Two bosons on a ring with two barriers

Two bosons (ħ = m = 1) move in the continuum on a ring of circumference 4, with −2 ≤ x ≤ 2, in the potential v(x) = 0.2χ[−1.25, −0.75] + 0.2χ[0.5, 1.5], where χ is 1 on its interval and 0 elsewhere. They have the Gaussian repulsion w(r) = exp(−4r²) along the chord r = (4/π)|sin(πΔx/4)|. E is the lowest level without flux. What does a flux Φ of half a quantum do?

Bounds, including those on w and one-particle levels, are rounded outwards (lower ones down, upper ones up). Gaps come from the printed numbers.

The lowest one-particle levels are:
Φ | orbital | free wavenumber | energy to first order in v | certified at least
0 | 1 | 0 | 0 + 0.075 | 0.073
0 | 2, 3 | ±(1/2)π | 1.234 + 0.075 ± 0.054 | 1.254, 1.363
½ | 1, 2 | ±(1/4)π | 0.308 + 0.075 ± 0.021 | 0.361, 0.401
Dropping w gives E ≥ 2 × 0.073 = 0.146, and w ≥ w(4/π) ≥ 0.001 raises that to 0.147.

A preliminary trial state gives E ≤ 0.35. Bazley's inequality w ≥ P[P(w + c)⁻¹P]⁻¹P − c holds for any projection P and shift c > 0. If P keeps the orbital products with energy under the cutoff 0.35 + c, all others stay at or above 0.35, and a finite matrix gives the bound. For the orbitals (1,1) alone, ⟨w⟩ ≈ 0.233 would become 1/0.8570 − 1 ≈ 0.167 at c = 1. The cutoff 1.35 keeps (1,1) and (1,2), where 1/(w + 1) ≈ [[0.857, 0], [0, 0.743]]. From unrounded entries and orbital energies, H becomes [[0.313, 0], [0, 1.674]], which gives 0.313. The final trial state's main configurations in the first eight orbitals have these uncertified weights.
orbitals | energy | in that matrix's lowest state | in the final trial state
(1,1) | 2 × 0.073 = 0.146 | 1.0000 | 0.9892
(2,2) | 2 × 1.254 = 2.508 | left out | 0.0059
(3,3) | 2 × 1.363 = 2.726 | left out | 0.0046
all others | – | under 0.0005 | 0.0003

Rayleigh–Ritz gives upper bounds, and gaps are relative to w's effect, 0.203.
c | cutoff | states | lower | upper | gap | time
1 | 1.35 | 2 | 0.313 | 0.380 | 33% | 70 ms
3 | 3.35 | 6 | 0.3442 | 0.3508 | 3.3% | 90 ms
10 | 10.35 | 15 | 0.34856 | 0.34892 | 0.18% | 80 ms
30 | 30.35 | 38 | 0.348753 | 0.348768 | 0.0074% | 70 ms
So 0.348753 ≤ E ≤ 0.348768. The trial state has ⟨w⟩ ≈ 0.175 and largest natural occupations 1.979, 0.012, 0.009, under 0.001.

The same method encloses the other state.
state | bound without w | main orbitals and weight | lower | upper | minus E
lowest level at Φ = ½ | 0.722 | (1,1), 65% | 0.944306 | 0.944319 | [0.595538, 0.595566]
The flux raises the ground state by between 0.595538 and 0.595566.

Other repulsions give:
w | ground state at Φ = 0 | at Φ = ½ | shift
0.1 exp(−4r²) | [0.16915, 0.16916] | [0.75423, 0.75424] | [0.58507, 0.58509]
0.25 exp(−4r²) | [0.20241, 0.20242] | [0.79464, 0.79465] | [0.59222, 0.59224]
0.5 exp(−4r²) | [0.25475, 0.25477] | [0.85139, 0.85140] | [0.59662, 0.59665]
1.5 exp(−4r²) | [0.43014, 0.43017] | [1.02162, 1.02164] | [0.59145, 0.59150]